Weighted clusters for the transverse-field Ising ferromagnet on the square-kagome lattice with centred octagons, J = (−1, −1, −1, −1), h = 6

Spins 1/2 with Pauli matrices X, Y, Z sit on the infinite square-kagome lattice with centred octagons. Its 2D cell has seven sites (A, B1, B2, C1 to C4), and C2(0,1) is C2 shifted by (0,1) cells. Each cell's 20 bonds form four symmetry classes:
class 1, J₁ = −1: B1–C1, B1–C2, B1–C3, B1–C4, B2–C1, B2–C2(0,1), B2–C3(1,0), B2–C4(1,1) (making a connected net)
class 2, J₂ = −1: C1–C2(0,1), C1–C3, C2–C4, C3–C4(0,1) (making squares)
class 3, J₃ = −1: A–B1, A–B1(1,0), A–B2, A–B2(0,−1) (spokes, making a connected net)
class 4, J₄ = −1: A–C1, A–C2, A–C3(1,0), A–C4(1,0) (spokes, making four-arm stars)
H = Σ J ZᵢZⱼ − h Σ Xᵢ counts each bond once, with h = 6. Bound the ground-state energy per site, e.

Bounds are rounded outwards (lower ones down, upper ones up). Gaps and percentages come from the printed numbers.

Let z₁, z₂, z₃, z₄ be the means of ⟨ZZ⟩ over each class and x(A), x(B), x(C) those of ⟨X⟩ over each letter's sites. Then e = −(8/7)z₁ − (4/7)z₂ − (4/7)z₃ − (4/7)z₄ − (6/7)x(A) − (12/7)x(B) − (24/7)x(C). A site's X term anticommutes with its half of its bonds, of norm 4 at an A site, 3 at a B site and 2.5 at a C site. Their squares add, so e ≥ −(1/7)√(6² + 4²) − (2/7)√(6² + 3²) − (4/7)√(6² + 2.5²) ≥ −6.6611.

Any state bounds e from above. These repeat a unit along the given cell vectors, perhaps with commuting or disjoint gates on top, so that interval arithmetic can evaluate them on the infinite lattice.
optimized unit | repeated by | e ≤
seven unentangled spins | (1,0) (0,1) | −6 + 10⁻⁶
seven spins with 20 commuting gates exp(−iθSᶻSᶻ), one a bond, in local axes | (1,0) (0,1) | −6.1356
one 16-site and one 12-site cluster | (2,−2) (1,1) | −6.0956
one 16-site and one 12-site cluster joined by five 4-site and one 3-site gate | (2,−2) (1,1) | −6.1318

For Anderson's cluster bound, spread one cell's total couplings, −8 for z₁, −4 for z₂, −4 for z₃, −4 for z₄, −6 for x(A), −12 for x(B) and −24 for x(C), over the matching terms in a cluster, to make an operator W. Averaged over its symmetry copies, ⟨W⟩ = 7e in the ground state, so e ≥ λ/7 for its lowest eigenvalue λ. The weights can be tuned, and other terms added with weights that cancel over equivalent places, since neither changes that average. These are five of 35 clusters tried with tuned weights, each the best trade-off of bound and simplicity in its size range, except IV, picked as a weaker contrast:
I, C1 with its five neighbours: C1, A, B1, B2, C3, C2(0,1)
II, C1 with its five neighbours and two further sites: C1, A, B1, B2, C3, C2(0,1), A(−1,0), A(0,1)
III, a triangle with its eight neighbours: B1, C1, C3, A, A(−1,0), B2, B2(−1,0), C2(0,1), C4(0,1), C2, C4
IV, A with its eight neighbours and two further sites: A, B1, C1, C2, B2, B2(0,−1), B1(1,0), C3(1,0), C4(1,0), C1(0,−1), C2(0,1)
V, a class-2 square with its eight neighbours: C1, C3, C4(0,1), C2(0,1), B1, B2, B1(0,1), B2(−1,0), A, A(−1,0), A(0,1), A(−1,1)

The table has certified lower bounds on e, with the number of free weights in brackets. The gap is from a row's best bound to the best trial state's energy, relative to that energy's magnitude, 6.1356.
cluster | sites | bonds by class | equal weights | tuned weights | added pair terms | added three-site terms | gap | seconds
I | 6 | 4+2+2+1 | −6.3219 | −6.2389 (2) | −6.2361 (4) | −6.2361 (6) | 1.6% | 0.2
II | 8 | 4+2+4+3 | −6.2464 | −6.2117 (5) | −6.2096 (14) | −6.2096 (46) | 1.2% | 0.5
III | 11 | 8+5+4+4 | −6.2361 | −6.1802 (11) | −6.1770 (39) | not run | 0.67% | 3
IV | 11 | 10+2+4+4 | −6.2416 | −6.2071 (11) | −6.2007 (46) | not run | 1.1% | 3
V | 12 | 8+4+8+4 | −6.1996 | none free | none free | not run | 1.0% | 0.7
On III, tuned weights close 56% of the gap from −6.2361 and added pair terms 3.2%. The 11 sites of III beat the 12 of V by 0.0226.

Number the sites of III from 1 to 11. Each row's terms share its weight evenly.
for | terms | equal weight | mean in a ground state of that W | tuned weight
z₁ | 1–2, 1–3 | −2 | 0.221 | −4.05
z₁ | 1–10, 1–11 | −2 | 0.205 | −2.09
z₁ | 2–6, 3–7 | −2 | 0.194 | −2.06
z₁ | 6–8, 7–9 | −2 | 0.159 | 0.2
z₂ | 2–3 | −0.8 | 0.172 | −2.04
z₂ | 2–8, 3–9 | −1.6 | 0.148 | −1.99
z₂ | 8–9 | −0.8 | 0.114 | 0.04
z₂ | 10–11 | −0.8 | 0.153 | −0.01
z₃ | 1–4, 1–5 | −2 | 0.246 | −3.46
z₃ | 4–6, 5–7 | −2 | 0.199 | −0.54
z₄ | 2–4, 3–5 | −2 | 0.237 | −3.34
z₄ | 4–10, 5–11 | −2 | 0.202 | −0.66
x(A) | 4, 5 | −6 | 0.925 | −6
x(B) | 1 | −4 | 0.901 | −11.43
x(B) | 6, 7 | −8 | 0.959 | −0.57
x(C) | 2, 3 | −8 | 0.931 | −22.26
x(C) | 8, 9 | −8 | 0.974 | −0.05
x(C) | 10, 11 | −8 | 0.959 | −1.69
Equal weights let x(C) be 0.931 on site 2 but 0.974 on the equivalent site 8. Tuning gives these two terms the weights −11 and −0.025, and both means become 0.961 in a mixture of the tuned W's lowest states. With these rounded weights, interval Cholesky factorization proves W ≥ −43.2612, so e ≥ −6.1802.

The best lower bound is the table's entry for III with added pair terms, whose certificate isn't printed. So −6.1770 ≤ e ≤ −6.1356, which is 0.1356 to 0.1770 below the unentangled state's −6. Quantum Monte Carlo on 1008 sites at temperature 1/10 gives an uncertified −6.1470 ± 0.0016, 72% of the way from the lower bound to the upper.
uncertified mean | optimum of cluster III | best trial state | difference × coefficient in e
z₁ | 0.1417 | 0.1022 | 0.0451
z₂ | 0.1277 | 0.0911 | 0.0209
z₃ | 0.1787 | 0.1008 | 0.0445
z₄ | 0.1719 | 0.1017 | 0.0401
x(A) | 0.9484 | 0.9647 | −0.0140
x(B) | 0.9506 | 0.9732 | −0.0387
x(C) | 0.9623 | 0.9788 | −0.0566
The last column adds up to 0.0413, which differs from cluster III's gap of 0.0414 owing to rounding.

Retuning cluster III, without added terms, at other values of h gives these bounds, beside some of its uncertified means:
h | e ≥ | x(A) | x(B) | x(C)
0 | −2.8572 | 0.00 | 0.00 | 0.00
2 | −3.2190 | 0.27 | 0.34 | 0.40
4 | −4.3733 | 0.74 | 0.78 | 0.82
8 | −8.1218 | 0.98 | 0.98 | 0.98
10 | −10.0928 | 0.99 | 0.99 | 0.99
14 | −14.0633 | 0.99 | 0.99 | 1.00
Used as a trial state at another h, the original ground state has energy e + (−(1/7)x(A) − (2/7)x(B) − (4/7)x(C))(h − 6), which can't be below that row's bound. Since e ≤ −6.1356, h = 10 gives (1/7)x(A) + (2/7)x(B) + (4/7)x(C) ≤ (−10.0928 + 6.1356)/(−4) ≤ 0.990 and h = 4 gives (1/7)x(A) + (2/7)x(B) + (4/7)x(C) ≥ (−4.3733 + 6.1356)/2 ≥ 0.881.